Local energies for the Bose–Hubbard model on a graph of seven sites and 15 bonds

The bonds ⟨ij⟩ are 1–2, 1–3, 1–4, 1–5, 2–3, 2–5, 2–6, 3–4, 3–6, 4–5, 4–6, 4–7, 5–6, 5–7, 6–7. N bosons have H = −Σ t(bᵢ†bⱼ + bⱼ†bᵢ) + Σ U nᵢ(nᵢ − 1)/2. Enclose the lowest eigenvalue E₀ for
  (a) N = 2; t = 1; U = −1
  (b) N = 2; t = 1 on 1–2, 1–3, 2–3 and 2 elsewhere; U = 2 on sites 1, 2, 3 and 1 elsewhere

Bounds are rounded outwards (lower ones down, upper ones up). Percentages come from the rounded numbers as printed.

(a) Use the symmetric wavefunction ψ of the N positions, labelled by the sites' occupations. A hop from a site with n bosons then carries a factor n. No off-diagonal element is positive, so by Perron–Frobenius some ground state is nonnegative and has every symmetry. Up to the site permutations (1 2 3)(4 5 6) and (1 2)(4 6), the amplitudes (with their weights) are ψ₁ on 2000000 (3), ψ₂ on 1100000 (6), ψ₃ on 1001000 (12), ψ₄ on 1000010 (6), ψ₅ on 1000001 (6), ψ₆ on 0002000 (3), ψ₇ on 0001100 (6), ψ₈ on 0001001 (6), ψ₉ on 0000002 (1). The weight w counts the configurations that share an amplitude, times N!/Π nᵢ!. H is symmetric for the squared norm Σ wψ², and ⟨H⟩ = Σ wψ(Hψ)/Σ wψ². On the amplitudes, H acts as
  (Hψ)₁ = −ψ₁ − 4ψ₂ − 4ψ₃
  (Hψ)₂ = −2ψ₁ − 2ψ₂ − 2ψ₃ − 2ψ₄
  (Hψ)₃ = −ψ₁ − ψ₂ − 2ψ₃ − 2ψ₄ − ψ₅ − ψ₆ − ψ₇
  (Hψ)₄ = −2ψ₂ − 4ψ₃ − ψ₅ − 2ψ₇
  (Hψ)₅ = −2ψ₃ − ψ₄ − 2ψ₅ − 2ψ₈
  (Hψ)₆ = −4ψ₃ − ψ₆ − 4ψ₇ − 2ψ₈
  (Hψ)₇ = −2ψ₃ − 2ψ₄ − 2ψ₆ − 2ψ₇ − 2ψ₈
  (Hψ)₈ = −2ψ₅ − ψ₆ − 2ψ₇ − 2ψ₈ − ψ₉
  (Hψ)₉ = −6ψ₈ − ψ₉
The row sums are −9, −8, −9, −9, −7, −11, −10, −8, −7, so E₀ ≥ −11 (Gershgorin).

For any positive ψ, the lowest level is a weighted average of the entry-by-entry ratios Hψ/ψ, as the overlap of ψ with that nonnegative ground state shows. So the least ratio is a lower bound (Barta), while ⟨H⟩ is an upper bound. ψ = (3, 3, 3, 3, 2, 4, 4, 3, 3) gives Hψ = (−27, −24, −28, −28, −19, −38, −34, −25, −21), with ratios of about −9, −8, −9.33, −9.33, −9.5, −9.5, −8.5, −8.33, −7. The least gives E₀ ≥ −19/2 = −9.5, and ⟨H⟩ = (−243 − 432 − 1008 − 504 − 228 − 456 − 816 − 450 − 63)/(27 + 54 + 108 + 54 + 24 + 48 + 96 + 54 + 9) = −700/79 ≤ −8.8607.

ψ = (11, 10, 12, 12, 8, 16, 15, 10, 8) gives Hψ = (−99, −90, −108, −106, −72, −144, −130, −90, −68), with ratios of about −9, −9, −9, −8.83, −9, −9, −8.67, −9, −8.5. The least gives E₀ ≥ −9, and ⟨H⟩ = (−3267 − 5400 − 15552 − 7632 − 3456 − 6912 − 11700 − 5400 − 544)/(363 + 600 + 1728 + 864 + 384 + 768 + 1350 + 600 + 64) ≤ −8.9068.

Hence −9 ≤ E₀ ≤ −8.9068, a gap of 1.2% of the trial energy's depth below the best unsymmetrized configuration (at −1). Numerically (uncertified) E₀ ≈ −8.9095, so the lower bound has 97% of the slack.

(b) Now
  (Hψ)₁ = 2ψ₁ − 4ψ₂ − 8ψ₃
  (Hψ)₂ = −2ψ₁ − 2ψ₂ − 4ψ₃ − 4ψ₄
  (Hψ)₃ = −2ψ₁ − 2ψ₂ − 3ψ₃ − 3ψ₄ − 2ψ₅ − 2ψ₆ − 2ψ₇
  (Hψ)₄ = −4ψ₂ − 6ψ₃ − 2ψ₅ − 4ψ₇
  (Hψ)₅ = −4ψ₃ − 2ψ₄ − 2ψ₅ − 4ψ₈
  (Hψ)₆ = −8ψ₃ + ψ₆ − 8ψ₇ − 4ψ₈
  (Hψ)₇ = −4ψ₃ − 4ψ₄ − 4ψ₆ − 4ψ₇ − 4ψ₈
  (Hψ)₈ = −4ψ₅ − 2ψ₆ − 4ψ₇ − 4ψ₈ − 2ψ₉
  (Hψ)₉ = −12ψ₈ + ψ₉
The row sums are −10, −12, −16, −16, −12, −19, −20, −16, −11, so E₀ ≥ −20.

ψ = (3, 3, 4, 4, 3, 6, 6, 5, 4) gives Hψ = (−38, −44, −66, −66, −50, −94, −100, −76, −56), with ratios of about −12.67, −14.67, −16.5, −16.5, −16.67, −15.67, −16.67, −15.2, −14. The least gives E₀ ≥ −50/3 ≥ −16.6667, and ⟨H⟩ = (−342 − 792 − 3168 − 1584 − 900 − 1692 − 3600 − 2280 − 224)/(27 + 54 + 192 + 96 + 54 + 108 + 216 + 150 + 16) ≤ −15.9715.

ψ = (7, 8, 12, 12, 9, 17, 18, 13, 9) gives Hψ = (−114, −126, −190, −194, −142, −275, −288, −212, −147), with ratios of about −16.29, −15.75, −15.83, −16.17, −15.78, −16.18, −16, −16.31, −16.33. The least gives E₀ ≥ −49/3 ≥ −16.3334, and ⟨H⟩ = (−2394 − 6048 − 27360 − 13968 − 7668 − 14025 − 31104 − 16536 − 1323)/(147 + 384 + 1728 + 864 + 486 + 867 + 1944 + 1014 + 81) ≤ −16.0247.

Hence −16.3334 ≤ E₀ ≤ −16.0247, a gap of 1.9% of the trial energy's depth below the best unsymmetrized configuration (at 0). Numerically E₀ ≈ −16.0275, so the lower bound has over 99% of the slack.